Temple's inequality for the spin-3/2 XXZ model on an open chain of three sites

The bonds ⟨ij⟩ are 1–2, 2–3. H = Σ J [SᵢˣSⱼˣ + SᵢʸSⱼʸ + Δ SᵢᶻSⱼᶻ], in the sector whose total Sᶻ is N below its maximum. Enclose the lowest eigenvalue E₀ for
  (a) N = 2; J = 4; Δ = 4
  (b) N = 2; J = 4; Δ = 2
  (c) N = 2; J = 4; Δ = 1/2

Bounds on energies and overlaps are rounded outwards (lower ones down, upper ones up). Percentages come from the rounded numbers as printed.

(a) Turn site 2 by π about z, which reverses the sign of the transverse terms (Marshall). Label each site by its number m of steps down from Sᶻ = 3/2, and write each coefficient as ψ times the root of the product of the binomial coefficients C(3, m). No off-diagonal element is positive, so by Perron–Frobenius some ground state is nonnegative and has every symmetry. Up to the site permutation (1 3), the amplitudes (with their weights) are ψ₁ on 200 (6), ψ₂ on 110 (18), ψ₃ on 101 (9), ψ₄ on 020 (3). The weight w counts the configurations that share an amplitude, times that product. H is symmetric for the squared norm Σ wψ², and ⟨H⟩ = Σ wψ(Hψ)/Σ wψ². On the amplitudes, H acts as
  (Hψ)₁ = 24ψ₁ − 12ψ₂
  (Hψ)₂ = −4ψ₁ + 16ψ₂ − 6ψ₃ − 4ψ₄
  (Hψ)₃ = −12ψ₂ + 24ψ₃
  (Hψ)₄ = −24ψ₂ − 24ψ₄

Delete row and column 4. What is left maps (3, 4, 3) to (24, 34, 24), so none of its levels is below the smallest entry-by-entry ratio of the second vector to the first (Barta). By interlacing, the second level of these equations is at least β = 8. Then ⟨(H − E₀)(H − β)⟩ ≥ 0 gives E₀ ≥ ⟨H⟩ − σ²/(β − ⟨H⟩), for a state of variance σ² with ⟨H⟩ < β (Temple), while E₀ ≤ ⟨H⟩.

ψ = (0, 0, 0, 1) has Hψ = (0, −4, 0, −24), and
  ⟨ψ|ψ⟩ = 3
  ⟨ψ|Hψ⟩ = −72
  ⟨Hψ|Hψ⟩ = 288 + 1728 = 2016
So ⟨H⟩ = −72/3 = −24 and σ² = 2016/3 − (72/3)² = 96. In terms of the three sums, Temple's bound is (β⟨ψ|Hψ⟩ − ⟨Hψ|Hψ⟩)/(β⟨ψ|ψ⟩ − ⟨ψ|Hψ⟩), so E₀ ≥ [8·(−72) − 2016]/[8·3 + 72] = −27.

ψ = (0, 1, 0, 11) has Hψ = (−12, −28, −12, −288), and
  ⟨ψ|ψ⟩ = 18 + 363 = 381
  ⟨ψ|Hψ⟩ = −504 − 9504 = −10008
  ⟨Hψ|Hψ⟩ = 864 + 14112 + 1296 + 248832 = 265104
So ⟨H⟩ = −10008/381 = −3336/127 ≤ −26.2677 and σ² = 265104/381 − (10008/381)² ≈ 5.8181. Then E₀ ≥ [8·(−10008) − 265104]/[8·381 + 10008] = −423/16 = −26.4375. This state's squared overlap with the ground state is at least (β − ⟨H⟩)/(β − E₀) (Eckart), and so by the lower bound at least 0.995.

Hence −26.4375 ≤ E₀ ≤ −26.2677, a gap of 7.5% of the trial energy's depth below the best unsymmetrized configuration (at −24). Numerically (uncertified) E₀ ≈ −26.3989, so the upper bound has 77% of the slack.

(b) Now
  (Hψ)₁ = 12ψ₁ − 12ψ₂
  (Hψ)₂ = −4ψ₁ + 8ψ₂ − 6ψ₃ − 4ψ₄
  (Hψ)₃ = −12ψ₂ + 12ψ₃
  (Hψ)₄ = −24ψ₂ − 12ψ₄

Delete row and column 4. What is left maps (1, 1, 1) to (0, −2, 0), so β = −2.

ψ = (0, 1, 0, 4) has Hψ = (−12, −8, −12, −72), and
  ⟨ψ|ψ⟩ = 18 + 48 = 66
  ⟨ψ|Hψ⟩ = −144 − 864 = −1008
  ⟨Hψ|Hψ⟩ = 864 + 1152 + 1296 + 15552 = 18864
So ⟨H⟩ = −1008/66 = −168/11 ≤ −15.2727 and σ² = 18864/66 − (1008/66)² ≈ 52.5620. Then E₀ ≥ [−2·(−1008) − 18864]/[−2·66 + 1008] = −1404/73 ≥ −19.2329.

ψ = (1, 2, 1, 10) has Hψ = (−12, −34, −12, −168), and
  ⟨ψ|ψ⟩ = 6 + 72 + 9 + 300 = 387
  ⟨ψ|Hψ⟩ = −72 − 1224 − 108 − 5040 = −6444
  ⟨Hψ|Hψ⟩ = 864 + 20808 + 1296 + 84672 = 107640
So ⟨H⟩ = −6444/387 = −716/43 ≤ −16.6511 and σ² = 107640/387 − (6444/387)² ≈ 0.8783. Then E₀ ≥ [−2·(−6444) − 107640]/[−2·387 + 6444] = −752/45 ≥ −16.7112. This state's squared overlap with the ground state is at least 0.995.

Hence −16.7112 ≤ E₀ ≤ −16.6511, a gap of 1.3% of the trial energy's depth below the best unsymmetrized configuration (at −12). Numerically E₀ ≈ −16.6831, so the upper bound has 53% of the slack.

(c) Now
  (Hψ)₁ = 3ψ₁ − 12ψ₂
  (Hψ)₂ = −4ψ₁ + 2ψ₂ − 6ψ₃ − 4ψ₄
  (Hψ)₃ = −12ψ₂ + 3ψ₃
  (Hψ)₄ = −24ψ₂ − 3ψ₄

Delete row and column 2. What is left maps (1, 1, 1) to (3, 3, −3), so β = −3.

ψ = (1, 2, 1, 4) has Hψ = (−21, −22, −21, −60), and
  ⟨ψ|ψ⟩ = 6 + 72 + 9 + 48 = 135
  ⟨ψ|Hψ⟩ = −126 − 792 − 189 − 720 = −1827
  ⟨Hψ|Hψ⟩ = 2646 + 8712 + 3969 + 10800 = 26127
So ⟨H⟩ = −1827/135 = −203/15 ≤ −13.5333 and σ² = 26127/135 − (1827/135)² ≈ 10.3822. Then E₀ ≥ [−3·(−1827) − 26127]/[−3·135 + 1827] = −1147/79 ≥ −14.5190.

ψ = (5, 7, 5, 15) has Hψ = (−69, −96, −69, −213), and
  ⟨ψ|ψ⟩ = 150 + 882 + 225 + 675 = 1932
  ⟨ψ|Hψ⟩ = −2070 − 12096 − 3105 − 9585 = −26856
  ⟨Hψ|Hψ⟩ = 28566 + 165888 + 42849 + 136107 = 373410
So ⟨H⟩ = −26856/1932 = −2238/161 ≤ −13.9006 and σ² = 373410/1932 − (26856/1932)² ≈ 0.0491. Then E₀ ≥ [−3·(−26856) − 373410]/[−3·1932 + 26856] = −5423/390 ≥ −13.9052. This state's squared overlap with the ground state is at least 0.999.

Hence −13.9052 ≤ E₀ ≤ −13.9006, a gap of 0.042% of the trial energy's depth below the best unsymmetrized configuration (at −3). Numerically E₀ ≈ −13.90356, so the upper bound has 64% of the slack.